Closed-form bounds for hexa-peri-hexabenzocoronene in the Hubbard model

The molecule is C₄₂H₁₈, with the SMILES c1cc2c3cccc4c5cccc6c7cccc8c9cccc%10c%11cccc%12c(c1)c2c1c(c34)c(c56)c(c78)c(c%109)c1c%12%11. Its 42 carbons, numbered in that order, have one π orbital each, and the 54 bonds are 1–2–…–30, 31–32–33–34, 35–36, 37–38, 39–40, 41–42, 1–30, 3–31, 4–34, 8–34, 9–36, 13–36, 14–38, 18–38, 19–40, 23–40, 24–42, 28–42, 29–31, 32–41, 33–35, 35–37, 37–39 and 39–41. The Hamiltonian is H = −t Σ hᵢⱼ + U Σ nᵢ↑nᵢ↓, where hᵢⱼ = Σσ (c†ᵢσ cⱼσ + h.c.) hops along a bond. Here t = 1 and U = 4, so energies are in units of t.

We bracket E₀, the lowest energy of this finite lattice model with 42 π electrons, from the bond graph and its spectrum. Working figures are rounded, while bounds come from interval arithmetic.

Bounds are rounded outwards (lower ones down, upper ones up), and working figures to the nearest. Gaps and percentages come from the printed bounds.

The graph is bipartite, with the 21 atoms 1, 3, 5, 7, 9, 11, 13, 15, 17, 19, 21, 23, 25, 27, 29, 32, 34, 35, 38, 39 and 42 on one sublattice and 21 on the other, so by Lieb's theorem the ground state has spin 0. Its adjacency matrix A has no zero eigenvalues, and the eigenvalues are ±x, with x = 2.79129, 2.48685 (twice), 2.11839 (twice), 2, 1.79129, 1.61803, 1.51484 (twice), 1.34807 (twice), 1 (six times), 0.61803 and 0.46477 (twice). Dropping the repulsion gives E₀ ≥ −2Σx ≥ −61.369.

At half filling the repulsion equals 2Σ(nᵢ − 1)². Shared equally among each atom's bonds, it leaves 54 dimers, whose lowest states are singlets at w/2 − √(w²/4 + 4), with w the mean of 4/degree over the two ends.

degrees | bonds | w | energy ≥
2 and 2 | 12 | 2 | −1.2361
2 and 3 | 12 | 5/3 | −1.3334
3 and 3 | 30 | 4/3 | −1.4416

These add up to −74.0820, worse than dropping the repulsion. Give each atom all of its repulsion and half of each hop. Its d neighbours act as one orbital with hopping √d/2, so that star's lowest energy is 1 − √(1 + d). With 18 of degree 2 and 24 of degree 3, E₀ ≥ −18×0.7321 − 24×1.0000 = −37.1778.

Langer and Mattis's bound splits H − 42 by spin, into two copies of Tσ + Σsᵢ(nᵢσ − ½), where Tσ is one spin's hopping and sᵢ = 2nᵢ,−σ − 1 = ±1 is conserved. With s the diagonal matrix of those signs, each is at least −½tr√(A² + 1 − (As + sA)). Changing sign on one sublattice reverses only the last term, so by concavity it can be dropped:
E₀ ≥ 42 − tr√(A² + 1) ≈ 42 − 2(2.9650 + 2×2.6804 + 2×2.3426 + 2.2361 + 2.0515 + 1.9021 + 2×1.8151 + 2×1.6785 + 6×1.4142 + 1.1756 + 2×1.1027) = −34.1082, and the certified bound is E₀ ≥ −34.109.

For upper bounds, let the two spins fill the negative levels of −A with opposite staggered potentials ±Δ. At Δ = 1.4, with ω = √(x² + Δ²), each eigenvalue ±x contributes −x²/ω to the hopping energy and Δ/ω to the total staggered moment.

x | eigenvalues | ω | x²/ω | Δ/ω
2.79129 | 2 | 3.12271 | 2.49504 | 0.44833
2.48685 | 4 | 2.85384 | 2.16705 | 0.49057
2.11839 | 4 | 2.53921 | 1.76731 | 0.55135
2.00000 | 2 | 2.44131 | 1.63846 | 0.57346
1.79129 | 2 | 2.27348 | 1.41137 | 0.61580
1.61803 | 2 | 2.13963 | 1.22359 | 0.65432
1.51484 | 4 | 2.06270 | 1.11249 | 0.67872
1.34807 | 4 | 1.94353 | 0.93505 | 0.72034
1.00000 | 12 | 1.72047 | 0.58124 | 0.81373
0.61803 | 2 | 1.53035 | 0.24959 | 0.91482
0.46477 | 4 | 1.47513 | 0.14644 | 0.94907

The hopping energy is −45.52434, and the moment per atom is m = 0.708058. Each atom's double occupancy is (1 − mᵢ²)/4, and uneven moments only lower the total, so this spin-density wave's repulsion is at most 42(1 − m²) ≈ 20.94346, and E₀ ≤ −24.580. A self-consistent unrestricted determinant reaches −24.638, with |n↑ − n↓| = 0.77 (2, 5, 7, 10, 12, 15, 17, 20, 22, 25, 27, 30), 0.76 (1, 6, 11, 16, 21, 26), 0.68 (3, 4, 8, 9, 13, 14, 18, 19, 23, 24, 28, 29) and 0.67 (31, 32, 33, 34, 35, 36, 37, 38, 39, 40, 41, 42) on the atoms in brackets.

A product of singlets puts the six-electron ground state on the hexagons {1, 2, 3, 29, 30, 31}, {4, 5, 6, 7, 8, 34}, {9, 10, 11, 12, 13, 36}, {14, 15, 16, 17, 18, 38}, {19, 20, 21, 22, 23, 40}, {24, 25, 26, 27, 28, 42} and {32, 33, 35, 37, 39, 41} (at most −3.6687 each). The other 12 bonds average to zero, so E₀ ≤ −25.680.

With the product of singlets, −34.109 ≤ E₀ ≤ −25.680, a gap of 33% of that state's binding energy from separate atoms. Redoing the closed-form constructions at other U, with Δ retuned (to 0, the free determinant, for U ≤ 2), gives:

U | E₀ ≥ | ≤ spin-density wave | ≤ product of singlets | gap to the best of these
0.5 | −56.407 | −56.118 | −50.926 | 0.51%
1 | −51.997 | −50.868 | −46.207 | 2.2%
2 | −44.623 | −40.368 | −37.865 | 11%
8 | −22.374 | −13.149 | −14.336 | 56%
16 | −12.714 | −6.704 | −7.422 | 71%